From D towards DQG, one inequality at a time: vinylene carbonate (C₃H₂O₃), (8e, 7o)

The model geometry is planar C2v, with these bond lengths in Å: C1–O1 1.19; C1–O2, C1–O3 1.36; C2–O2, C3–O3 1.36; C2–C3 1.33; C2–H1, C3–H2 1.07. Angles: O3–C1–O2 108°, H1–C2–O2 118°. H is the Coulomb Hamiltonian of 8 electrons in the 7 natural orbitals of a ¹A₁ CASSCF/cc-pVDZ solution, with 18 inner orbitals (10 a₁, 1 b₁, 7 b₂) kept full. This finite model is defined by its integrals in double precision, and its lower bounds say nothing about the continuum.

Orbitals (C2v labels; main atomic weights):
1 (a₂): mixed π; O2/O3 2p 92%
2 (a₁): σ(C1–O1); O1 2p 63%, C1 2p 21%
3 (b₁): π(C1–O1); O1 2p 69%, C1 2p 27%
4 (b₁): π(C2–C3); C2/C3 2p 93%
5 (a₂): π*(C2–C3); C2/C3 2p 94%
6 (b₁): π*(C1–O1); C1 2p 55%, O1 2p 26%
7 (a₁): σ*(C1–O1); C1 2s 29%, O1 2p 24%, C1 2p 21%, non-valence 11%

The determinant Φ with occupations |2222000⟩ lies at −339.3595 hartree. E is H's lowest singlet eigenvalue, in millihartree (mEh) from there, and −E will be called the correlation energy. Starting from the D lower bound, how much does each short violated inequality of type Q or G buy?

Energy bounds are rounded outwards (lower ones down, upper ones up). The gaps and percentages that follow come from the printed numbers.

⟨H⟩ is linear in the one- and two-electron density matrices (the moments), so its minimum under conditions that every state obeys is a lower bound, here certified in interval arithmetic. The minimizing moments are called the optimum. With annihilators a, occupations n = a†a and their total N, ⟨B†B⟩ ≥ 0 for any linear combination B of monomials aa (D), a†a† (Q) or a†a (G). The moments are spin-invariant, and obey the sum rules ⟨X(N − 8)⟩ = ⟨XS_z⟩ = 0 for X = 1 or a†a.

Full CI (142 ¹A₁ functions) gives a state Ψ with the leading weights |2222000⟩ 0.928, |2220200⟩ 0.038, |2202020⟩ 0.015, |2112011⟩ 0.0099, |2022002⟩ 0.0037, |2211020⟩ 0.00085 and occupations 1.999, 1.981, 1.956, 1.918, 0.082, 0.046, 0.019. Ψ proves E ≤ −94.66 and is numerically exact, so a lower bound's gap to that is its own slack. D gives E ≥ −4885.4, a gap of 5061% of the correlation energy, and DQG gives E ≥ −97.44 (2.9%, in 0.1 s). Each step below finds a few monomials that expose a violation in the last optimum, imposes the condition on all their combinations (a small block of its matrix), and minimizes again. Progress is given as a share of the way from D to DQG. Moments are uncertified, and those of the D optimum include the occupations 3.732, 3.739, 0.000, 0.000, 0.268, 0.000, 0.261.

Step 1. The optimum violates G on orbitals 1 [mixed π] and 2 [σ(C1–O1)]. For B = a†₂↑a₁↓, B†B = n₁↓(1−n₂↑) = n₁↓ − n₁↓n₂↑ has the mean 0.010 in Ψ, but −5.089 in that optimum. Then E ≥ −4845.8, up by 39.6, and 0.8% of the way.

Step 2. The optimum violates G on orbitals 2 [σ(C1–O1)] and 4 [π(C2–C3)]. For B = a†₄↑a₂↓, B†B = n₂↓(1−n₄↑) = n₂↓ − n₂↓n₄↑ has the mean 0.040 in Ψ, but −5.567 in that optimum. Then E ≥ −4050.3, up by 795.5, and 17% of the way.

Step 3. The optimum violates G on orbitals 2 [σ(C1–O1)] and 5 [π*(C2–C3)]. For B = a†₂↑a₅↓, B†B = (1−n₂↑)n₅↓ = n₅↓ − n₂↑n₅↓ has the rounded mean 0.000 in Ψ, but −3.320 in that optimum. Then E ≥ −3808.4, up by 241.9, and 22% of the way.

Step 4. The optimum violates G on orbitals 1 [mixed π] and 3 [π(C1–O1)]. For B = a†₁↑a₃↓, B†B = (1−n₁↑)n₃↓ = n₃↓ − n₁↑n₃↓ has the mean 0.001 in Ψ, but −2.937 in that optimum. Then E ≥ −3282.1, up by 526.3, and 33% of the way.

Step 5. The optimum violates G on orbitals 3 [π(C1–O1)] and 4 [π(C2–C3)]. For B = a†₃↑a₄↓, B†B = (1−n₃↑)n₄↓ = n₄↓ − n₃↑n₄↓ has the mean 0.020 in Ψ, but −2.319 in that optimum. Then E ≥ −3097.7, up by 184.4, and 37% of the way.

Step 6. The optimum violates G on orbitals 3 [π(C1–O1)] and 5 [π*(C2–C3)]. For B = a†₅↑a₃↓, B†B = n₃↓(1−n₅↑) = n₃↓ − n₃↓n₅↑ has the mean 0.938 in Ψ, but −1.627 in that optimum. Then E ≥ −2846.7, up by 251.0, and 43% of the way.

Step 7. The optimum violates G on orbitals 1 [mixed π], 3 [π(C1–O1)] and 6 [π*(C1–O1)]. Take B₁ = a†₆↑a₁↑ and B₂ = a†₃↑a₁↑.
rounded mean of | Ψ | after step 6
B₁†B₁ = n₁↑(1−n₆↑) = n₁↑ − n₁↑n₆↑ | 0.977 | −0.219
B₂†B₂ = n₁↑(1−n₃↑) = n₁↑ − n₁↑n₃↑ | 0.022 | −0.438
B₁†B₂ = −n₁↑a†₃↑a₆↑ | 0.000 | −1.141
The last column's −0.438 for B₂ is already impossible, and the cross term makes it worse. For B = B₁ + B₂, ⟨B†B⟩ = −0.219 − 0.438 − 2×1.141 = −2.939, against 0.999 in Ψ. Then E ≥ −2770.9, up by 75.8, and 44% of the way.

Step 8. The optimum violates Q on orbital 1 [mixed π]. For B = a†₁↑a†₁↓, B†B = (1−n₁↑)(1−n₁↓) = 1 − n₁↑ − n₁↓ + n₁↑n₁↓ has the rounded mean 0.000 in Ψ, but −0.753 in that optimum. Then E ≥ −2683.0, up by 87.9, and 46% of the way.

Step 9. The optimum violates G on orbitals 1 [mixed π], 3 [π(C1–O1)] and 5 [π*(C2–C3)]. Take B₁ = a†₅↑a₃↓ and B₂ = a†₁↑a₃↓.
rounded mean of | Ψ | after step 8
B₁†B₁ = n₃↓(1−n₅↑) = n₃↓ − n₃↓n₅↑ | 0.938 | 0.000
B₂†B₂ = (1−n₁↑)n₃↓ = n₃↓ − n₁↑n₃↓ | 0.001 | 0.000
B₁†B₂ = −n₃↓a†₁↑a₅↑ | 0.000 | −0.860
In the last column B₁ has a mean square of about zero, which by Cauchy–Schwarz leaves no room for such a cross term. For B = B₁ + B₂, ⟨B†B⟩ = 0.000 + 0.000 − 2×0.860 = −1.720, against 0.939 in Ψ. Then E ≥ −2619.1, up by 63.9, and 47% of the way.

Step 10. The optimum violates Q on orbitals 2 [σ(C1–O1)], 3 [π(C1–O1)] and 6 [π*(C1–O1)]. Take B₁ = a†₂↑a†₆↑ and B₂ = a†₂↑a†₃↑.
rounded mean of | Ψ | after step 9
B₁†B₁ = (1−n₂↑)(1−n₆↑) = 1 − n₂↑ − n₆↑ + n₂↑n₆↑ | 0.007 | −0.153
B₂†B₂ = (1−n₂↑)(1−n₃↑) = 1 − n₂↑ − n₃↑ + n₂↑n₃↑ | 0.002 | −0.176
B₁†B₂ = −(1 − n₂↑)a†₃↑a₆↑ | 0.000 | −0.511
The last column's −0.176 for B₂ is already impossible, and the cross term makes it worse. For B = B₁ + B₂, ⟨B†B⟩ = −0.153 − 0.176 − 2×0.511 = −1.351, against 0.009 in Ψ. Then E ≥ −2381.8, up by 237.3, and 52% of the way.

Some later steps, taken in the same way:
step | type | the block's lowest eigenvalue | E ≥ | of the way | gap over −E
15 | G | −0.64 | −1898.5 | 62% | 1906%
20 | G | −0.70 | −1711.4 | 66% | 1708%
30 | Q | −0.43 | −1484.1 | 71% | 1468%
40 | Q | −0.37 | −1202.4 | 77% | 1170%

At step 10, withdrawing the block of step 1, 2, 3, 4, 5, 6, 7, 8, 9 or 10 would cost 430.0, 925.4, 500.2, under 0.1, 127.9, under 0.1, 47.5, 104.5, 50.7 or 237.3 mEh. After step 40, the whole matrices still have an eigenvalue of −0.82 in Q and −2.3 in G.